The dipole moment μ_z of HCaCl from density matrices under an energy cap

HCaCl is linear, in the order H–Ca–Cl along z. It has Ca–H = 2.03 Å and Ca–Cl = 2.47 Å. Ĥ is the Coulomb Hamiltonian of 10 electrons (28 more are frozen) in 9 orbitals: 9σ² 10σ² 4π⁴ 11σ² of Hartree–Fock (RHF) in cc-pVDZ, and the 4 virtual combinations closest to the ANO-RCC-MB space. Its rounded integrals define a finite-basis problem, not the continuum one. Energies are in mEh, with totals counted from E(RHF) = −1136.917 Eh. The Fock levels are 9σ −1007 (90% on Cl), 10σ −444 (92% on Cl), 4π −417 (98% on Cl), 11σ −343 (63% on H), 5π 62 (98% on Ca), 12σ 80 (87% on Ca) and 13σ 290 (70% on Ca). Percentages are uncertified weights of orbitals on atoms and, below, of vectors in excitations i → a of the RHF determinant (only the largest are listed).

ψ is the lowest of 1436 ¹A₁ states (in C₂v), and A is the dipole moment μ_z, Σqz over all charges q, about the centre of nuclear charge (in D). Operators are projected on these states. Enclose ⟨A⟩ in ψ by semidefinite programs over the 570 elements of the one- and two-electron density matrices, given the electron number N, the spin S and an upper bound U on the energy. Bounds are rounded outwards. Widths are taken from the printed bounds; other table entries, intermediate steps and diagnostics use unrounded values.

The one-electron matrix of A has the rounded eigenvalues −9.2, −6.5 (×2), −4.3, −0.6, 5.3 (×2), 10.9, 14.4, and the frozen electrons add 22.4. Filling the unrounded ones from either end with 5 pairs gives A₋ = −32 ≤ A ≤ A₊ = 94. Shell by shell, RHF gives 22.411 (frozen electrons) − 2×6.355 (9σ) − 2×5.523 (10σ) − 4×6.435 (4π) + 2×12.848 (11σ) ≈ −1.39. Every state has ⟨O†O⟩ ≥ 0 for O ~ aa (D), a†a† (Q) and a†a (G), and ⟨O†O + OO†⟩ ≥ 0 for aaa (T1) and a†aa (T2). For O ~ a†a that keep its spin and spatial symmetry, the eigenstate ψ also obeys 12 Brillouin equations ⟨[Ĥ, O]⟩ = 0 (B) and, being the lowest, stability, ⟨[O†, [Ĥ, O]]⟩ ≥ 0 (St). So ⟨A⟩ lies between the extremes of A over all density matrices that pass these tests and have ⟨Ĥ⟩ ≤ U; no gap is needed. With U = −13.13, from full CI, verified dual solutions give these intervals, whose widths are in units of 0.122, the distance from RHF's −1.390 to the uncertified true −1.512:
conditions | largest block | seconds | energy ≥ | ⟨A⟩ | width
D and occupations ≤ 2 | 21 | 0.87 | −2766 | [−32, 62] | 770
DQ | 21 | 1.3 | −20.6 | [−2.7, 1.5] | 34
DQG | 33 | 3.3 | −13.56 | [−1.81, −1.17] | 5.2
DQG + B | 33 | 3.0 | −13.56 | [−1.61, −1.36] | 2.0
DQG + T1 + T2 | 245 | 120 | −13.144 | [−1.57, −1.45] | 0.98
DQG + T1 + T2 + B | 245 | 110 | −13.144 | [−1.530, −1.492] | 0.31

B removes 61% of the DQG width. It cannot raise the energy bound, since the relaxed set is closed under orbital rotations. T1 and T2 take the distance from that bound to U from 0.43 to 0.014, for which a square-root law predicts a width of 0.64×√(0.014/0.43) ≈ 0.12; it is 0.12. Keeping occupations between 0 and 2, DQG + B gives [−1.88, −1.27] without D, [−1.71, −1.16] without Q and [−1.9, 1.2] without G.

On states of this N and S, with the squares O†O sorted by O's spin, the DQG certificates read, with rounded multipliers, A + 1.81 ⪰ 0.377(U − Ĥ) + squares, whose mean in ψ includes 53% from singlet G, 25% from triplet G and 10% from singlet D; and −1.17 − A ⪰ 0.364(U − Ĥ) + squares, whose mean in ψ includes 59% from singlet G, 23% from triplet G and 7.6% from singlet D. DQG's extreme one-electron density matrices (uncertified) differ most in:
element | of A | at the minimum | in ψ | at the maximum
11σ–12σ | 1.9 | −0.083 | −0.037 | 0.001
10σ–12σ | 1.1 | 0.003 | 0.019 | 0.040
4π–5π | 0.9 | 0.003 | 0.014 | 0.032
10σ–13σ | 0.9 | −0.011 | −0.002 | 0.006
The minimum has |⟨[Ĥ, O]⟩| = 24 for the rotation of 11σ into 12σ, and a violated doublet T2 condition, led by a†(11σ) a(11σ) a(13σ). The maximum has |⟨[Ĥ, O]⟩| = 21 for the rotation of 11σ into 12σ, and a violated doublet T2 condition, led by a†(11σ) a(11σ) a(13σ).

Looser caps give these intervals, beside the extremes over genuine states under the same cap:
cap U | all ¹A₁ states (uncertified) | DQG | DQG + B | DQG + B + St
none | – | [−32, 94] | [−28, 93] | [−16, 50]
0 (RHF) | [−3.5, 0.3] | [−3.6, 0.4] | [−2.3, −0.5] | [−2.3, −0.5]
−12.9 (CISD) | [−1.74, −1.28] | [−1.89, −1.10] | [−1.64, −1.33] | [−1.64, −1.33]
−13.13 (full CI) | [−1.535, −1.488] | [−1.81, −1.17] | [−1.61, −1.36] | [−1.61, −1.36]

Under the RHF and CISD caps, DQG + B gives a narrower interval than perfect knowledge of which density matrices belong to states would. With no cap, B and St leave 52% of DQG's interval, and B alone 96%. The RHF value, −1.3901, is first excluded by DQG + T1 + T2, and DQG + T1 + T2 + B proves that correlation in this space lowers ⟨A⟩ by 0.101 to 0.140 D. ⟨A⟩ is negative, as DQG is the first to prove, so that the Cl end is the negative one.